Stability against breakup of a biexciton on an ionized donor with hole mass 1 and electron mass 1

Five point charges move in continuous three-dimensional space, with H = Σ pᵢ²/2mᵢ + Σᵢ<ⱼ qᵢqⱼ/rᵢⱼ and ħ = 1. Particles 1 to 5 have charges +1, +1, +1, −1, −1 and masses ∞, 1, 1, 1, 1. E is the bottom of the spectrum, with identical particles symmetric in space. Labels such as 14 name groups of particles. Is there a bound state, and by how much?

All bounds are rounded outwards (lower ones down, upper ones up). Percentages come from the printed numbers and, except the first trial function's, are rounded down.

By the HVZ theorem the continuum starts at the lowest breakup into two fragments. A trial energy proves binding only against lower bounds on those. A fragment with no attraction counts as 0, and a pair with attraction −g/r and ν = 1/mᵢ + 1/mⱼ has −g²/(2ν). Triples are bounded below by a verified local energy (Barta) or by their pairs, and quadruples by a splitting into triples or by H₂'s clamped-nuclei curve. Upper bounds come from Gaussians or from their own breakups. Rounded outwards:
14, 15: g = 1, ν = 1, energy −0.5
24, 25, 34, 35: g = 1, ν = 2, energy −0.25
124, 125, 134, 135: [−0.50073, −0.50000], not shown to be below its pair 14
145: [−0.53050, −0.52774], at least 5.5% below its pair 14
234, 235: [−0.26380, −0.26200], at least 4.8% below its pair 24
245, 345: [−0.26380, −0.26200], at least 4.8% below its pair 24
1234, 1235: [−0.51722, −0.50000]
1245, 1345: [−0.90613, −0.78913]
2345: [−0.57011, −0.51600]

The breakups, up to symmetry, are:
fragments | their charges | energy
1245 + 3 | 0, +1 | [−0.90613, −0.78913]
234 + 15 | +1, 0 | [−0.76380, −0.76200]
124 + 35 | +1, 0 | [−0.75073, −0.75000]
145 + 23 | −1, +2 | [−0.53050, −0.52774]
2345 + 1 | 0, +1 | [−0.57011, −0.51600]
1234 + 5 | +2, −1 | [−0.51722, −0.50000]
245 + 13 | −1, +2 | [−0.26380, −0.26200]
123 + 45 | +3, −2 | 0
The lowest is 1245 + 3.

A first trial function is exp(−Σ aᵢⱼrᵢⱼ²), with a₁₄ = a₁₅ = 0.12, a₂₄ = a₂₅ = a₃₄ = a₃₅ = 0.013 and the rest zero. Its kinetic energy is (3/2)Σaν ≈ (3/2)(2 × 0.12 × 1 + 4 × 0.013 × 2) ≈ 0.516. Each ⟨1/r⟩ is √(8/(πΩ)), where Ω is the pair's resistance in a network of conductances aᵢⱼ: Ω₁₂ = Ω₁₃ = 42.63, Ω₁₄ = Ω₁₅ = 7.591, Ω₂₃ = 76.92, Ω₂₄ = Ω₂₅ = Ω₃₄ = Ω₃₅ = 41.89, Ω₄₅ = 13.70. The potential energy is 2 × 0.2444 − 2 × 0.5792 + 0.1819 − 4 × 0.2466 + 0.4311 ≈ −1.043. The total, about −0.527, is 42% short of −0.90613.

Sums of such Gaussians, symmetrized and with every aᵢⱼ locally optimized as a random search adds terms, under a growing cap on their widths, give in ball arithmetic the upper bounds U. Margins are relative, and rounded down.
Gaussians | U | margin below −0.90613 | below −0.78913 (no proof) | seconds
1 | −0.665 | −26.7% | −15.8% | 0.03
4 | −0.764 | −15.7% | −3.19% | 0.1
12 | −0.797 | −12.1% | 0.997% | 0.6
35 | −0.80764 | −10.9% | 2.34% | 1.6
100 | −0.80983 | −10.7% | 2.62% | 4.9
300 | −0.81021 | −10.6% | 2.67% | 29

The best U is 0.021 below the fragments' own upper bound, but two upper bounds prove nothing. Binding stays unproved until 1245 + 3 can be shown to lie above −0.81021. A separate splitting of H into triples gives E ≥ −1.2135, so the binding energy is at most 0.425.

In the last trial state (⟨1/r⟩ is rounded so as to raise the energy, and ⟨r⟩ is uncertified):
pairs | qᵢqⱼ | ⟨1/r⟩ | ⟨r⟩ | ⟨r⟩ of the pair alone
12, 13 | +1 | 0.27510 | 4.94 | –
14, 15 | −1 | 0.73036 | 2.28 | 1.50
23 | +1 | 0.17154 | 7.38 | –
24, 25, 34, 35 | −1 | 0.31417 | 4.96 | 3.00
45 | +1 | 0.37526 | 3.51 | –